Error bounds on the spin population of C2 in the p-benzosemiquinone anion

The p-benzosemiquinone anion, C₆H₄O₂⁻, is the planar ring C(O)–CH–CH–C(O)–CH–CH, numbered 1 to 6 in that order, with O7 on C1 and O8 on C4. The ring atoms lie on a circle in the yz plane, with z pointing from its centre to C1 and numbers increasing from +z towards +y, and outside bonds are radial. Its bonds, and their symmetric copies, are C1–C2 = 1.45, C2–C3 = 1.38, C1–O7 = 1.27 and C–H = 1.09 Å. Ĥ is the Coulomb Hamiltonian of 9 π electrons (48 more are frozen) in 8 orbitals: π₁² π₂² π₃² π₄² π₅¹ of Hartree–Fock (ROHF) in cc-pVDZ, and the 3 virtual π combinations closest to the STO-3G space. Its rounded integrals define a finite-basis problem, not the continuum one. Energies are in mEh, with totals counted from E(ROHF) = −379.275 Eh. The spin-averaged Fock levels are π₁ −377 (18% each on C1 and C4), π₂ −325 (29% each on O7 and O8), π₃ −204 (27% each on O7 and O8), π₄ −198, π₅ 77 (18% each on O7 and O8), π₆ 409, π₇ 464 (32% each on C1 and C4) and π₈ 633 (19% each on C1 and C4). Percentages are uncertified weights of orbitals on atoms and, below, of vectors in excitations i → a of the ROHF determinant (only the largest are listed).

ψ is the lowest of 602 ²B₂g states (in D₂h), and A is the spin population of C2, n↑ − n↓ on that atom for the largest S_z, averaged over its D₂h images. Operators are projected on these states. Atomic orbitals are the valence STO-3G functions, projected on the active orbitals and Löwdin-orthogonalized. Enclose ⟨A⟩ in ψ from the means E, a and standard deviations σ, Δ of Ĥ, A in trial states φ: configuration interaction truncated by excitation rank. A sharp floor under the second level may be used. Bounds are rounded outwards. Widths are taken from the printed bounds; other table entries, intermediate steps and diagnostics use unrounded values.

As an exception, ratios quoted in the text come from the printed numbers. Bounds on sin θ and the margin after ± are rounded up, and the worst-case cos θ down.

The one-electron matrix of n↑ has the rounded eigenvalues 0 (×4), 0.25 (×4). Filling the unrounded ones from either end with 5 up spins and 4 down spins gives A₋ = −0.75 ≤ A ≤ A₊ = 1. The determinant's Δ² = 0.147² is 63% π₅ → π₈, 14% π₃ → π₇ and 12% π₁ → π₇, and its σ² = 246² is 10% π₄² → π₆², 7.8% π₃ → π₇ and 7.5% π₃ π₄ → π₆ π₈. The second ²B₂g level (73% π₂ → π₅), rounded down, is β = 159. A verified Cholesky factorization of Ĥ − β plus a rank-one term proves that only ψ lies below it (this step needs the whole matrix, and is not timed below).

Write ψ = φ cos θ + χ sin θ, with χ ⊥ φ. Any admixture of levels above β adds to the spread of φ's energy, so (Temple, Eckart) tan θ ≤ σ/(β − E), which for CISD is 78.25/(159 + 67.8): at worst, sin θ = 0.3262 and cos θ = 0.9453. If B ⪰ 0 has mean b in φ, Cauchy–Schwarz gives ⟨B⟩ ≥ ⟨ψ|B|φ⟩²/b ≥ (b cos θ − Δ sin θ)²/b for a positive bracket (Weinhold). Here a = 0.086 and Δ = 0.1473. For B = A + 0.75 the bracket is 0.836×0.9453 − 0.1473×0.3262 = 0.742, so ⟨A⟩ ≥ −0.75 + 0.742²/0.836 ≈ −0.10. For B = 1 − A the bracket is 0.914×0.9453 − 0.1473×0.3262 = 0.816, so ⟨A⟩ ≤ 1 − 0.816²/0.914 ≈ 0.28. Without Δ, the bound a ± (A₊ − A₋) sin θ = 0.086 ± 0.571 is 3.0 times as wide.

The same steps for each trial state, with the milliseconds taken to find it, give:
φ | dimension | ms | E | σ | a | Δ | sin θ ≤ | lower | upper
ROHF | 1 | <0.1 | 0.0 | 246 | 0.097 | 0.147 | 0.840 | −0.62 | 0.86
CIS | 9 | 0.3 | −10.8 | 227 | 0.077 | 0.144 | 0.802 | −0.58 | 0.80
CISD | 75 | 0.8 | −67.8 | 78.2 | 0.086 | 0.147 | 0.327 | −0.10 | 0.28
CISDT | 251 | 3 | −69.7 | 60.8 | 0.084 | 0.148 | 0.257 | −0.05 | 0.22
CISDTQ | 469 | 14 | −71.8 | 11.5 | 0.084 | 0.148 | 0.0499 | 0.067 | 0.102
CISDTQ5 | 576 | 20 | −71.8 | 6.94 | 0.084 | 0.148 | 0.0301 | 0.074 | 0.094
CISDTQ56 | 601 | 27 | −71.9 | 0.0901 | 0.08431 | 0.148 | 0.000391 | 0.08419 | 0.08443

The ROHF value, 0.097005, is first excluded by CISDTQ5, and CISDTQ56 proves that correlation in this space lowers ⟨A⟩ by 0.01257 to 0.01282. ⟨A⟩ is positive, as CISDTQ is the first to prove. The width at CISDTQ56 is 1.9% of 0.0127, the distance from ROHF's 0.0970 to the uncertified true 0.0843.

Diagonalization (uncertified) gives E₀ = −71.85 and ⟨A⟩ = 0.084307, and locates the slack. For some of the trial states, the table compares the bound on sin θ that an exact E₀ would allow with the true value, and then shows what the error χ is made of and how much it changes ⟨A⟩:
φ | E − E₀ | Eckart's √((E − E₀)/(β − E₀)) | true sin θ | χ | unsigned cosine of χ and (A − a)φ | linear term, sin 2θ ⟨χ, Aφ⟩ | ⟨A⟩ − a
CISD | 4.0 | 0.14 | 0.057 | 47% triples | 0.087 | −0.0015 | −0.0014
CISDT | 2.2 | 0.097 | 0.038 | 89% quadruples | 0.033 | 0.00037 | 0.00040
CISDTQ | 0.054 | 0.016 | 0.0048 | 69% 5-fold excitations | 0.0086 | −1.2×10⁻⁵ | −1.1×10⁻⁵
CISDTQ5 | 0.017 | 0.0087 | 0.0025 | 97% 6-fold excitations | 0.0014 | 1.0×10⁻⁶ | 1.1×10⁻⁶

At CISDT, the bound on sin θ is 6.8 times the truth: it allows for an error only 231 above E₀, while the root-mean-square excitation is 1610. For CISDT, (A − a)φ is 92% singles and χ mainly quadruples, and taking the two as parallel overstates the linear term 30-fold.

With CISDTQ56's sin θ ≤ 0.000391, the same quantity at some other places (* averaged over equivalent places) is bounded too:
place | range | ROHF | a | Δ | lower | upper
C1* | [−1, 1] | 0.1278 | 0.08236 | 0.336 | 0.08209 | 0.08263
O7* | [−1, 1] | 0.1782 | 0.24903 | 0.325 | 0.24877 | 0.24928

This proves the order C1 < C2 < O7, whereas ROHF puts C1 above C2.